Temple and Schur bounds for Cr₄ as a cubane

All 4 sites are Cr³⁺ (s = 3/2). H = Σ J Sᵢ·Sⱼ over 6 bonds (model values, cm⁻¹):
J = 20 on 1–3
J = 18 on 2–3
J = 16 on 1–2
J = 8 on 1–4, 2–4, 3–4
Bound E(S), the lowest energy of total spin S, and find the ground state's spin.

Bounds are rounded outwards (lower ones down, upper ones up), and the terms of Schur's sum are rounded up. Errors and differences come from the printed numbers.

With S(…) summing spins, H is H₀ = 20 S₁·S₃ + 16 S(1,3)·S₂ + 8 S(1,2,3)·S₄ plus V = 2 S₂·S₃. If S(1,3) and S(1,2,3) have spins a and b, H₀ has Kambe's levels ε = 2 a(a+1) + 4 b(b+1) + 4 S(S+1) − 120. Also 2 S₂·S₃ ≥ −2×(3/2)×(3/2 + 1) = −7.5.

By Weyl, a sector's nth level is at least its nth ε − 7.5; ρ is this bound for n = 2. Its first Kambe state has ⟨H⟩ = η ≥ E, where each bond of V adds J × projection factors × the dot product of the groups it joins. V's squared elements w to other states follow from 6j symbols, and only nonzero ones are listed. Temple gives E ≥ η − Σw/(ρ − η) if η < ρ. The Schur complement gives E ≥ L if L < ρ and Σ w/(ε − 7.5 − L) ≤ η − L.

S = 1, 9 multiplets: (a, b) = (1, 1/2) at ε = −105, (2, 1/2) at −97, (0, 3/2) at −97, (1, 3/2) at −93, …
  η = −105 + 2×(1/2)×(−5/2) = −107.5, and ρ = −104.5.
  To (2, 1/2) at −97: w = 2²×3/4 = 3
  Temple: E ≥ −107.5 − 3/3 ≥ −108.500.
  Schur: L = −108.292 works, as 3/3.792 ≤ 0.7912 ≤ 0.792.

S = 0, 4 multiplets: (a, b) = (0, 3/2) at ε = −105, (1, 3/2) at −101, (2, 3/2) at −93, (3, 3/2) at −81.
  η = −105 + 0 = −105, and ρ = −108.5.
  To (1, 3/2) at −101: w = 2²×75/16 = 18.75
  Temple fails, as η ≥ ρ.
  Schur: L = −111.421 works, as 18.75/2.921 ≤ 6.4191 ≤ 6.421.

Diagonalization certifies −107.96411 ≤ E(1) ≤ −107.96410. Errors from that upper end, relative to η − E ≈ −107.5 + 107.9641 = 0.4641, with Schur and Ritz keeping the lowest Kambe states exactly:
  Weyl: ≥ −112.5 (977%)
  Temple: ≥ −108.500 (115%)
  1 state: ≥ −108.292 (71%), ≤ −107.5 (100%)
  3 states: ≥ −107.96411 (<0.01%), ≤ −107.96410 (<0.01%)

For other spins Weyl gives E(2) ≥ −96.5 from (1, 1/2), E(3) ≥ −64.5 from (0, 3/2), E(4) ≥ −8.5 from (1, 5/2), and no less for the rest. That leaves S = 0 and 1 open. With every sector diagonalized, E(0) ≤ −108.3623 and any other spin has E ≥ −107.96411, so 0 is lowest, by at least 0.39819 cm⁻¹.